Bazley against Temple for masses 2, 1 and 20 and charges −1/2, −1 and 3

In the 3D continuum (ħ = 1), three particles with masses 2, 1 and 20 and charges −1/2, −1 and 3 have
H = p₁²/4 + p₂²/2 + p₃²/40 + 1/(2r₁₂) − 3/(2r₁₃) − 3/r₂₃.
E is the bottom of the spectrum at zero total momentum.

Final and intermediate bounds are rounded outwards (lower ones down, upper ones up), with the masses around a fixed centre rounded up. Gaps come from the printed bounds.

1. Bazley's projection. Dropping p₃²/40 leaves the masses 2 and 1 around a fixed centre. Without 1/(2r₁₂) the ground state is exp(−3r₁₃ − 3r₂₃), at −9/4 − 9/2 = −27/4, and the next level is 27/16 higher. That alone gives E ≥ −6.75. The bare ground state has ⟨r₁₂⟩ = 35/(16·3) = 35/48, so by Cauchy–Schwarz 1/(2r₁₂) is at least (1/2)/(35/48) times its projector. That lifts this one state and leaves the next level where it is.
E ≥ −27/4 + min((1/2)/(35/48), 27/16) = −849/140 ≥ −6.0643. It also shows that H's second level is at least −5.0625.

2. Unscreened exponents. For ψ = exp(−2.73r₁₃ − 2.86r₂₃),
Hψ/ψ = −6.3438375 + 0.0015/r₁₃ + 0.003/r₂₃ + 1/(2r₁₂) − 0.39039·cos θ, with θ the angle at 3.
1/r₁₃ has mean and standard deviation 2.73, and 1/r₂₃ has 2.86; cos θ has mean 0 and variance 1/3. These are independent. Particle 2's cloud has the potential 1/r − (2.86 + 1/r)e^(−5.72r), and ⟨1/r₁₂²⟩ = ∫k dk/((1 + k²/29.8116)(1 + k²/32.7184))².
⟨1/r₁₂⟩ = 2.73·2.86·(2.73² + 3·2.73·2.86 + 2.86²)/5.59³ ≈ 1.745741
⟨1/r₁₂²⟩ = 2·7.8078²·15.6325/0.7267² − 8·7.8078⁴·ln(2.86/2.73)/0.7267³ ≈ 5.201822, so Var(1/r₁₂) ≈ 2.1542
⟨1/(r₁₂r₁₃)⟩ = 2.73²·2.86·8.45/5.59² ≈ 5.764006, so their covariance is about 0.99813
⟨1/(r₁₂r₂₃)⟩ = 2.86²·2.73·8.32/5.59² ≈ 5.945583, so their covariance is about 0.95276
⟨cos θ/r₁₂⟩ = 7.8078²/5.59³ ≈ 0.34900
H's mean is −6.3438375 + 0.0015·2.73 + 0.003·2.86 + (1/2)·1.745741, between −5.4583 and −5.4582, so E ≤ −5.4582. Its variance, about (0.0015·2.73)² + (0.003·2.86)² + 0.39039²/3 + (1/4)·2.1542 + 0.0015·0.99813 + 0.003·0.95276 − 0.39039·0.34900, is at most 0.4576.
Temple's inequality, mean − variance/(second level − mean), gives E ≥ −5.4583 − 0.4576/(5.4582 − 5.0625) ≥ −6.6148.

3. Retuned exponents, aimed at Temple's bound. For ψ = exp(−2.55r₁₃ − 2.8r₂₃),
Hψ/ψ = −5.9041875 − 0.0975/r₁₃ − 0.06/r₂₃ + 1/(2r₁₂) − 0.357·cos θ.
1/r₁₃ has mean and standard deviation 2.55, and 1/r₂₃ has 2.8.
⟨1/r₁₂⟩ = 2.55·2.8·(2.55² + 3·2.55·2.8 + 2.8²)/5.35³ ≈ 1.667496
⟨1/r₁₂²⟩ = 2·7.14²·14.3425/1.3375² − 8·7.14⁴·ln(2.8/2.55)/1.3375³ ≈ 4.747531, so Var(1/r₁₂) ≈ 1.9670
⟨1/(r₁₂r₁₃)⟩ = 2.55²·2.8·8.15/5.35² ≈ 5.184280, so their covariance is about 0.93217
⟨1/(r₁₂r₂₃)⟩ = 2.8²·2.55·7.9/5.35² ≈ 5.517925, so their covariance is about 0.84894
⟨cos θ/r₁₂⟩ = 7.14²/5.35³ ≈ 0.33292
H's mean is −5.9041875 − 0.0975·2.55 − 0.06·2.8 + (1/2)·1.667496, between −5.4871 and −5.4870, so E ≤ −5.4870. Its variance, about (0.0975·2.55)² + (0.06·2.8)² + 0.357²/3 + (1/4)·1.9670 − 0.0975·0.93217 − 0.06·0.84894 − 0.357·0.33292, is at most 0.3636.
Temple's inequality gives E ≥ −5.4871 − 0.3636/(5.4870 − 5.0625) ≥ −6.3437.

Result: −6.0643 ≤ E ≤ −5.4870. Relative to the trial state's total binding, 5.4870, the gaps are 23.0% (no repulsion), 10.5% (Bazley), 20.6% (Temple, unscreened exponents) and 15.6% (Temple, retuned exponents). A large basis gives −5.5089 (uncertified), 0.5554 above the lower bound and 0.0219 below the upper. By Eckart's inequality, the ground state's weight in exp(−2.55r₁₃ − 2.8r₂₃) is at least (5.4870 − 5.0625)/(6.0643 − 5.0625) ≥ 0.42.

Second case. Three particles with masses 2, 1 and 20 and charges −3/4, −1 and 3 have
H = p₁²/4 + p₂²/2 + p₃²/40 + 3/(4r₁₂) − 9/(4r₁₃) − 3/r₂₃.

1. Bazley's projection. Since p₃² = (p₁ + p₂)² = p₁²/3 − p₂²/2 + (3/2)((2/3)p₁ + p₂)², the kinetic energy is at least that of masses 1.94 and 1.03 around a fixed centre. Without 3/(4r₁₂) the ground state is exp(−4.365r₁₃ − 3.09r₂₃), at −4.910625 − 4.635 = −9.545625, and the next level is 3.47625 higher. That alone gives E ≥ −9.546. The bare ground state has ⟨r₁₂⟩ = 3/8.73 + 3/6.18 − (3·4.365² + 7·4.365·3.09 + 3·3.09²)/(2·7.455³) ≤ 0.6116, so by Cauchy–Schwarz 3/(4r₁₂) is at least (3/4)/0.6116 times its projector.
E ≥ −9.545625 + min((3/4)/0.6116, 3.47625) ≥ −8.320. It also shows that H's second level is at least −6.070.

2. Unscreened exponents. For ψ = exp(−4.09r₁₃ − 2.86r₂₃),
Hψ/ψ = −8.8945175 − 0.0005/r₁₃ + 0.003/r₂₃ + 3/(4r₁₂) − 0.58487·cos θ, with θ the angle at 3.
1/r₁₃ has mean and standard deviation 4.09, and 1/r₂₃ has 2.86; cos θ has mean 0 and variance 1/3. These are independent. Particle 2's cloud has the potential 1/r − (2.86 + 1/r)e^(−5.72r), and ⟨1/r₁₂²⟩ = ∫k dk/((1 + k²/66.9124)(1 + k²/32.7184))².
⟨1/r₁₂⟩ = 4.09·2.86·(4.09² + 3·4.09·2.86 + 2.86²)/6.95³ ≈ 2.09067
⟨1/r₁₂²⟩ = 2·11.6974²·24.9077/8.5485² − 8·11.6974⁴·ln(4.09/2.86)/8.5485³ ≈ 7.50648, so Var(1/r₁₂) ≈ 3.1356
⟨1/(r₁₂r₁₃)⟩ = 4.09²·2.86·9.81/6.95² ≈ 9.71655, so their covariance is about 1.1657
⟨1/(r₁₂r₂₃)⟩ = 2.86²·4.09·11.04/6.95² ≈ 7.64636, so their covariance is about 1.6670
⟨cos θ/r₁₂⟩ = 11.6974²/6.95³ ≈ 0.40759
H's mean is −8.8945175 − 0.0005·4.09 + 0.003·2.86 + (3/4)·2.09067, between −7.320 and −7.319, so E ≤ −7.319. Its variance, about (0.0005·4.09)² + (0.003·2.86)² + 0.58487²/3 + (9/16)·3.1356 − 0.00075·1.1657 + 0.0045·1.6670 − 0.877305·0.40759, is at most 1.527.
Temple's inequality, mean − variance/(second level − mean), gives E ≥ −7.320 − 1.527/(7.319 − 6.070) ≥ −8.543.

3. Screened exponents. For ψ = exp(−3.9r₁₃ − 2.5r₂₃),
Hψ/ψ = −7.464 − 0.105/r₁₃ − 0.375/r₂₃ + 3/(4r₁₂) − 0.4875·cos θ.
1/r₁₃ has mean and standard deviation 3.9, and 1/r₂₃ has 2.5.
⟨1/r₁₂⟩ = 3.9·2.5·(3.9² + 3·3.9·2.5 + 2.5²)/6.4³ ≈ 1.886072
⟨1/r₁₂²⟩ = 2·9.75²·21.46/8.96² − 8·9.75⁴·ln(3.9/2.5)/8.96³ ≈ 6.129323, so Var(1/r₁₂) ≈ 2.5721
⟨1/(r₁₂r₁₃)⟩ = 3.9²·2.5·8.9/6.4² ≈ 8.262268, so their covariance is about 0.90659
⟨1/(r₁₂r₂₃)⟩ = 2.5²·3.9·10.3/6.4² ≈ 6.129456, so their covariance is about 1.4143
⟨cos θ/r₁₂⟩ = 9.75²/6.4³ ≈ 0.36263
H's mean is −7.464 − 0.105·3.9 − 0.375·2.5 + (3/4)·1.886072, between −7.397 and −7.396, so E ≤ −7.396. Its variance, about (0.105·3.9)² + (0.375·2.5)² + 0.4875²/3 + (9/16)·2.5721 − 0.1575·0.90659 − 0.5625·1.4143 − 0.73125·0.36263, is at most 1.370.
Temple's inequality gives E ≥ −7.397 − 1.370/(7.396 − 6.070) ≥ −8.431.

4. Retuned exponents, aimed at Temple's bound. For ψ = exp(−4r₁₃ − 2.67r₂₃),
Hψ/ψ = −8.1426725 − 0.05/r₁₃ − 0.1965/r₂₃ + 3/(4r₁₂) − 0.534·cos θ.
1/r₁₃ has mean and standard deviation 4, and 1/r₂₃ has 2.67.
⟨1/r₁₂⟩ = 4·2.67·(4² + 3·4·2.67 + 2.67²)/6.67³ ≈ 1.98558
⟨1/r₁₂²⟩ = 2·10.68²·23.1289/8.8711² − 8·10.68⁴·ln(4/2.67)/8.8711³ ≈ 6.78222, so Var(1/r₁₂) ≈ 2.8397
⟨1/(r₁₂r₁₃)⟩ = 4²·2.67·9.34/6.67² ≈ 8.96864, so their covariance is about 1.0263
⟨1/(r₁₂r₂₃)⟩ = 2.67²·4·10.67/6.67² ≈ 6.83904, so their covariance is about 1.5375
⟨cos θ/r₁₂⟩ = 10.68²/6.67³ ≈ 0.38438
H's mean is −8.1426725 − 0.05·4 − 0.1965·2.67 + (3/4)·1.98558, between −7.379 and −7.378, so E ≤ −7.378. Its variance, about (0.05·4)² + (0.1965·2.67)² + 0.534²/3 + (9/16)·2.8397 − 0.075·1.0263 − 0.29475·1.5375 − 0.801·0.38438, is at most 1.170.
Temple's inequality gives E ≥ −7.379 − 1.170/(7.378 − 6.070) ≥ −8.274.

Result: −8.274 ≤ E ≤ −7.396. Relative to the trial state's total binding, 7.396, the gaps are 29.1% (no repulsion), 12.5% (Bazley), 15.5% (Temple, unscreened exponents), 14.0% (Temple, screened exponents) and 11.9% (Temple, retuned exponents). A large basis gives −7.424 (uncertified). By Eckart's inequality, the ground state's weight in exp(−3.9r₁₃ − 2.5r₂₃) is at least (7.396 − 6.070)/(8.274 − 6.070) ≥ 0.60.